Lehmann's bounds on four ³Σ⁺ levels of He₄H₂⁸⁺ (line, R = 1.25 bohr)

Two electrons move in the continuum around fixed nuclei: He(1), He(2), H(1), He(3), He(4) and H(2) lie on a line in that order, with spacing R, where R = 1.25. In atomic units Ĥ = h₁ + h₂ + 1/r₁₂, with h = −∇²/2 − 2/r_He(1) − 2/r_He(2) − 1/r_H(1) − 2/r_He(3) − 2/r_He(4) − 1/r_H(2). Energies omit the nuclear repulsion, 3·2/1.25 + 2·4/1.25 + 3·2/2.5 + 4/2.5 + 1/3.75 + 2·4/3.75 + 2/5 + 4/5 + 2/6.25 = 19.12. The point group is C∞v, of whose rotations about the z axis only multiples of 45° are used to sort the states. In the sector ³Σ⁺ (totally symmetric), the levels are E₀ ≤ E₁ ≤ …, with each multiplet counted once. Enclose the lowest few together.

Energy bounds are rounded outwards (lower ones and ρ down, upper ones up), and certified gaps are rounded up. Heights above E₀ and their percentages come from the printed bounds.

The states of h below −2.26 are counted by the eigenvalues above 1 of its Birman–Schwinger kernel. Expanding that in 3036 Sturmians, with a bound on the rest, shows that eigenvalue number 24 is at most 0.996, so there are only 23: 9×σ + 5×π + 2×δ. Gaussian orbitals |i⟩ approximate those, and 4×σ + 2×π more allow for correlation. Bounds on their residuals prove h ≥ Σ eᵢ|i⟩⟨i| − 2.26(1 − P), where P projects on all 31. These are the main ones used below, with their radius about the centre of charge, their mean inverse distance from each kind of centre (which shows where they sit) and their e:

orbital | √⟨r²⟩ | ⟨1/r_He(1)⟩ | ⟨1/r_He(2)⟩ | ⟨1/r_H(1)⟩ | ⟨1/r_He(3)⟩ | ⟨1/r_He(4)⟩ | ⟨1/r_H(2)⟩ | e
1σ | 1.49 | 0.28 | 0.44 | 0.74 | 1.71 | 1.15 | 0.48 | −6.319
2σ | 1.96 | 0.97 | 1.82 | 0.76 | 0.46 | 0.36 | 0.23 | −6.021
3σ | 1.98 | 0.39 | 0.44 | 0.75 | 1.00 | 1.46 | 0.61 | −5.283
4σ | 2.44 | 1.45 | 0.87 | 0.70 | 0.59 | 0.45 | 0.28 | −4.755
5σ | 2.0 | 0.75 | 0.96 | 1.01 | 0.78 | 0.51 | 0.39 | −3.964

Without repulsion a configuration has its bare energy, the sum of its e. A state with an electron outside P is only known to lie above −6.319 − 2.26 = −8.579, a ceiling on every bound from these orbitals. Bazley's projection restores part of the repulsion: by Cauchy–Schwarz, 1/r₁₂ is at least the operator that is (Q r₁₂ Q)⁻¹ on a set Q of configurations and 0 elsewhere, so that replacement lowers every level.

Alone in Q, a configuration is lifted by 1/⟨r₁₂⟩, which is less than its true ⟨1/r₁₂⟩, while the others stay at their bare energies. The lowest few are:

sector | configuration | bare | ⟨r₁₂⟩ | bare + 1/⟨r₁₂⟩ | ⟨1/r₁₂⟩
³Σ⁺ | 1σ 2σ | −6.319 − 6.021 = −12.340 | 3.066 | −12.01 | 0.361
³Σ⁺ | 1σ 3σ | −6.319 − 5.283 = −11.602 | 1.939 | −11.09 | 0.619
³Σ⁺ | 2σ 3σ | −6.021 − 5.283 = −11.304 | 3.221 | −10.99 | 0.389
³Σ⁺ | 1σ 4σ | −6.319 − 4.755 = −11.074 | 3.108 | −10.75 | 0.411
³Σ⁺ | 2σ 4σ | −6.021 − 4.755 = −10.776 | 2.087 | −10.30 | 0.605
³Σ⁺ | 1σ 5σ | −6.319 − 3.964 = −10.283 | 2.418 | −9.87 | 0.537
³Σ⁺ | 3σ 4σ | −5.283 − 4.755 = −10.038 | 3.711 | −9.77 | 0.347

That projection supplies a ρ ≤ Eₙ. Take the lowest n Ritz functions ψ of K correlated Gaussians, with upper bounds λ and residuals r = (Ĥ − λ)ψ. If their matrix of (Ĥ − x)(Ĥ − ρ) has k negative eigenvalues, then at least k levels lie between x and ρ, so Eₙ₋ₖ > x. That is Lehmann's bound. Even with half its kinetic energy, h is certified to stay above −10.7. So with T the electrons' kinetic energy and any s > 0, Ĥ + c ≥ (T + s)/2 for c = 21.4 + s/2. Dividing the product by Ĥ + c gives a weighted bound, in which (ρ + c)μ takes the place of ‖r‖² when x is near λ, for a certified μ ≥ 2⟨r|(T + s)⁻¹|r⟩. For comparison, "one by one" estimates the gap from applying that to single functions from the top down, each taking as its ρ the better of the result for the level above and Bazley's bound on it.

³Σ⁺ has 13·12/2 (σ⊗σ) + 7·6/2 (π⊗π) + 2·1/2 (δ⊗δ) = 100 configurations. With Q made from the lowest orbitals:

orbitals | size of Q | E₀ ≥ | E₁ ≥ | E₂ ≥ | E₃ ≥ | E₄ ≥
2 | 1 | −12.014 | −11.602 | −11.304 | −11.074 | −10.776
3 | 3 | −12.002 | −11.092 | −11.074 | −10.954 | −10.776
4 | 6 | −11.996 | −11.085 | −10.938 | −10.707 | −10.283
7 | 10 | −11.995 | −11.074 | −10.926 | −10.689 | −10.224
11 | 22 | −11.994 | −11.069 | −10.923 | −10.680 | −10.219
23 | 47 | −11.994 | −11.068 | −10.922 | −10.678 | −10.211
27 | 71 | −11.993 | −11.064 | −10.919 | −10.674 | −10.204
31 | 100 | −11.993 | −11.063 | −10.918 | −10.672 | −10.203

Take n = 4, ρ = −10.203, s = 5 and c = 23.9. In brackets is each Ritz value's gap to its weighted lower bound, with both rounded outwards:

K | λ₀ | λ₁ | λ₂ | λ₃ | seconds
8 | −11.589 (no bound) | −10.643 (no bound) | −10.340 (no bound) | −10.096 (no bound) | 0.5
16 | −11.861 (5.233) | −10.848 (4.761) | −10.690 (3.994) | −10.469 (2.846) | 0.9
32 | −11.931 (1.636) | −10.970 (1.836) | −10.818 (1.625) | −10.570 (1.693) | 2.1
64 | −11.960 (0.145) | −11.013 (0.572) | −10.867 (0.633) | −10.621 (0.808) | 4.7
128 | −11.967 (0.027) | −11.026 (0.095) | −10.880 (0.135) | −10.635 (0.210) | 15
256 | −11.9691 (0.0038) | −11.028 (0.014) | −10.883 (0.020) | −10.637 (0.032) | 57

At K = 256, the certified gaps compare with the estimates from the matrix's diagonal alone:

level | ‖r‖²/(ρ − λ) | unweighted gap | μ(ρ + c)/(ρ − λ) | weighted gap | one by one
E₀ | 1.06/1.7661 ≈ 0.60 | 1.4 | 0.000474·13.697/1.7661 ≈ 0.0037 | 0.0038 | 0.0067
E₁ | 0.996/0.825 ≈ 1.2 | 1.6 | 0.000802·13.697/0.825 ≈ 0.013 | 0.014 | 0.095
E₂ | 1.11/0.680 ≈ 1.6 | 1.7 | 0.000953·13.697/0.680 ≈ 0.019 | 0.020 | 0.059
E₃ | 1.15/0.434 ≈ 2.6 | 1.6 | 0.000967·13.697/0.434 ≈ 0.031 | 0.032 | 0.031

Unweighted, λ − ‖r‖²/(ρ − λ) is lower for the top function (about −13.24) than for the first (−12.57), and counting down from ρ gives the lowest bound to E₀.

level | leading configurations (uncertified) | best enclosure | height above E₀
E₀ | 1σ 2σ 99% | [−11.9729, −11.9691] | —
E₁ | 1σ 3σ 75%, 2σ 3σ 17% | [−11.042, −11.028] | [0.9271, 0.9449] (±0.95%)
E₂ | 2σ 3σ 78%, 1σ 3σ 13% | [−10.903, −10.883] | [1.0661, 1.0899] (±1.1%)
E₃ | 1σ 4σ 86%, 1σ 3σ 9% | [−10.669, −10.637] | [1.3001, 1.3359] (±1.4%)